A particle in a polyiamond of 35 triangles

·· ·· ·· ·· ·· ▲A ·· ··
·· ·· ▲B ▼C ▲D ▼E ·· ··
▼F ▲G ▼H ▲I ▼J ▲K ▼L ▲M
▲N ▼O ▲P ▼Q ▲R ▼S ▲T ▼U
▼V ▲W ▼X ▲Y ▼Z ▲a ▼b ··
▲c ▼d ▲e ▼f ▲g ▼h ▲i ··

These equilateral triangles of side 1 are joined along their common edges. Bound the lowest eigenvalue λ₁ of the continuum −∇² with hard walls. Where is the particle?

Bounds are rounded outwards (lower ones down, upper ones up), and the tabulated levels μ are rounded down. Gaps come from the printed bounds.

The area is 35√3/4, so Faber–Krahn gives λ₁ ≥ 1.198. Along the three lattice directions, chord lengths ℓ are at most (6, 5, 4) in I and Q; (6, 4, 4) in J, P and X; (5, 4, 4) in H, R, Z, a and h. Each chord costs at least π²/ℓ², |∇ψ|² is 2/3 of the three squared derivatives' sum, and no triangle, listed or not, has a smaller Σ1/ℓ² than the first, so λ₁ ≥ (2π²/3)(1/36 + 1/25 + 1/16) ≥ 0.8571.

Crouzeix–Raviart functions are linear on each triangle and match only at edge midpoints. Their lowest level μ obeys μu = 16u − 4s, where s sums u over the other edges of an edge's two triangles. By Collatz–Wielandt, the largest s/u for any positive u on the 43 inner edges bounds μ from below:

edge | u | s | s/u ≤
AE | 6 | 19 | 3.167
BC | 15 | 33 + 21 = 54 | 3.600
BH | 33 | 15 + 45 + 60 = 120 | 3.637
CD | 21 | 15 + 19 + 43 = 77 | 3.667
DE | 19 | 6 + 21 + 43 = 70 | 3.685
DJ | 43 | 21 + 19 + 64 + 54 = 158 | 3.675
FG | 25 | 45 + 46 = 91 | 3.640
GH | 45 | 33 + 25 + 46 + 60 = 164 | 3.645
GO | 46 | 25 + 45 + 35 + 64 = 169 | 3.674
HI | 60 | 33 + 45 + 64 + 79 = 221 | 3.684
IJ | 64 | 43 + 60 + 79 + 54 = 236 | 3.688
IQ | 79 | 60 + 64 + 82 + 85 = 291 | 3.684
JK | 54 | 43 + 64 + 34 + 58 = 199 | 3.686
KL | 34 | 54 + 58 + 13 = 125 | 3.677
KS | 58 | 54 + 34 + 74 + 51 = 213 | 3.673
LM | 13 | 34 + 11 = 45 | 3.462
MU | 11 | 13 + 25 = 38 | 3.455
NO | 35 | 46 + 18 + 64 = 128 | 3.658
NV | 18 | 35 + 29 = 64 | 3.556
OP | 64 | 46 + 35 + 82 + 73 = 236 | 3.688
PQ | 82 | 79 + 64 + 73 + 85 = 301 | 3.671
PX | 73 | 64 + 82 + 55 + 68 = 269 | 3.685
QR | 85 | 79 + 82 + 74 + 78 = 313 | 3.683
RS | 74 | 58 + 85 + 78 + 51 = 272 | 3.676
RZ | 78 | 85 + 74 + 70 + 59 = 288 | 3.693
ST | 51 | 58 + 74 + 25 + 30 = 187 | 3.667
TU | 25 | 11 + 51 + 30 = 92 | 3.680
Tb | 30 | 51 + 25 + 34 = 110 | 3.667
VW | 29 | 18 + 55 + 33 = 106 | 3.656
WX | 55 | 73 + 29 + 33 + 68 = 203 | 3.691
Wd | 33 | 29 + 55 + 15 + 21 = 120 | 3.637
XY | 68 | 73 + 55 + 70 + 53 = 251 | 3.692
YZ | 70 | 78 + 68 + 53 + 59 = 258 | 3.686
Yf | 53 | 68 + 70 + 28 + 28 = 194 | 3.661
Za | 59 | 78 + 70 + 34 + 36 = 218 | 3.695
ab | 34 | 30 + 59 + 36 = 125 | 3.677
ah | 36 | 59 + 34 + 22 + 16 = 131 | 3.639
cd | 15 | 33 + 21 = 54 | 3.600
de | 21 | 33 + 15 + 28 = 76 | 3.620
ef | 28 | 53 + 21 + 28 = 102 | 3.643
fg | 28 | 53 + 28 + 22 = 103 | 3.679
gh | 22 | 36 + 28 + 16 = 80 | 3.637
hi | 16 | 36 + 22 = 58 | 3.625

So μ ≥ 16 − 4×218/59 = 72/59, from Za. Liu's bound 1/λ₁ ≤ 1/μ + (0.1893h)² allows for what such functions miss on triangles of side h. With h = 1 it gives λ₁ ≥ 1.169. From above, take a continuous piecewise linear ψ with these values on the lattice with h = 1/2, where dots lie on the wall:

                         ·
                       ·   ·
             ·   ·   ·   0   ·
           ·   3   4   2   ·
 ·   ·   ·   6   8   7   ·   ·   ·
   ·   3   8  12  13  10   6   3   ·
     ·   8  14  17  16  12   7   3   ·
   ·   7  14  18  19  16  11   5   ·
 ·   4  11  16  19  18  13   7   ·
   ·   6  12  16  16  13   7   ·
     ·   6  10  12  11   7   ·
   ·   2   5   6   6   5   2   ·
 ·   ·   ·   ·   ·   ·   ·   ·   ·

With Σψ² = 5834 and Σψψ′ = 15920 over neighbouring pairs, λ₁ ≤ 32(17502 − 15920)/(17502 + 15920) ≤ 1.515. On finer meshes, the same two methods give:

h | edges | μ | lower | upper | gap/upper | time
1/2 | 191 | 1.3809 | 1.364 | 1.507 | 9.5% | 20 ms
1/4 | 802 | 1.4129 | 1.408 | 1.457 | 3.4% | 30 ms
1/8 | 3284 | 1.4247 | 1.423 | 1.441 | 1.2% | 70 ms
1/16 | 13288 | 1.4291 | 1.4288 | 1.4351 | 0.44% | 0.6 s (also bounding λ₂ to λ₅)

Given λ₂ ≥ 3.34 from the last mesh, Lehmann–Goerisch with 2829 quartic functions narrows this to 1.431906 ≤ λ₁ ≤ 1.431929.

From the largest down, the probabilities in the best trial state, and in brackets those of the Crouzeix–Raviart eigenvector at h = 1 (both uncertified), are Q 10.9% (10.5%), R 10.5% (9.8%), P 8.7% (8.4%), Z 8.4% (7.6%), X 7.3% (6.8%), Y 7.3% (6.4%), I 6.8% (7.2%), S 6.1% (5.9%), J 3.7% (4.6%), O 3.5% (3.8%), K 3.4% (3.8%), a 3.2% (3.1%) and the other 23 together 20.2% (22.1%).